The saturation field of a spin-(½, 1, 1) Heisenberg strip with three sites, two triangles and two squares per cell

Each cell n ∈ ℤ has spins aₙ, bₙ and cₙ of lengths ½, 1 and 1 (ħ = 1), and

H = H₀ − h Sᶻ_total, with H₀ = Σₙ [aₙ·bₙ + aₙ·cₙ + aₙ·aₙ₊₁ + bₙ·cₙ + bₙ·aₙ₊₁ + cₙ·bₙ₊₁].

Bracket h_sat, the least h at which the polarized state is a ground state.

Upper bounds are rounded up, after adding a tiny safety margin.

The polarized state has ⟨H₀⟩ = 3 × 1/2 + 1/4 + 2 × 1 = 3.75 per cell. A magnon (one spin lowered by a step) of momentum k costs an eigenvalue of h + T, where the Hermitian matrix T has

T_aa = −4 + cos k, T_bb = −3, T_cc = −2.5, T_ab = 0.5√2 (1 + e^(−ik)), T_ac = 0.5√2, T_bc = 1 + e^(−ik).

With u = cos k, det(h + T) = h³ + uh² − 9.5h² − 8.5uh + 26h + 18u − 18. This is h(h − 5)(h − 3.5) at k = 0 and (h − 3)(h² − 7.5h + 12) at k = π. Over all k, the largest root in h occurs at k = π. Below it a magnon lowers the energy, so h_sat ≥ h₁ = (15 + √33)/4 ≈ 5.18614.

For each spin let ν = s − Sᶻ and β = S⁺/√(2s). Then, summing the quadratic form over sites, H = const + β†(h + T)β + V, with

V = Σₙ [ν(aₙ)ν(bₙ) + ν(aₙ)ν(cₙ) + ν(aₙ)ν(aₙ₊₁) + ν(bₙ)ν(cₙ) + ν(bₙ)ν(aₙ₊₁) + ν(cₙ)ν(bₙ₊₁) + (h − 3) ν(bₙ)(ν(bₙ) − 1)/2 + (h − 2.5) ν(cₙ)(ν(cₙ) − 1)/2].

Every part is nonnegative at h₁, so h_sat = h₁ exactly.

For comparison, H is the sum of the translates of

K = (1/2) (a₁·b₁ + a₂·b₂) + a₁·c₁ + a₁·a₂ + b₁·c₁ + b₁·a₂ + c₁·b₂ − h[(1/2) (aᶻ₁ + aᶻ₂ + bᶻ₁ + bᶻ₂) + cᶻ₁],

whose polarized state lies below all its states with 1, 2, 3 and 4 magnons beyond h ≈ 6.00000, 5.064, 4.302 and 3.669 respectively (no larger number needs more than the highest of these), so h_sat ≤ 6.00001. Adding to K the best terms that cancel between translates gives 5.18615.

With coupling g on cₙ·bₙ₊₁, the cluster b₁…b₃ confirms each h₁ as h_sat to 0.00001:

g | h₁ | reached at
−1 | 5.1363 | k = π
0.25 | 5.1557 | k = π
0.5 | 5.1629 | k = π
1.5 | (19 + √21)/4 ≈ 5.8956 | k = 0
2 | (21 + √41)/4 ≈ 6.8508 | k = 0
3 | (25 + √105)/4 ≈ 8.8117 | k = 0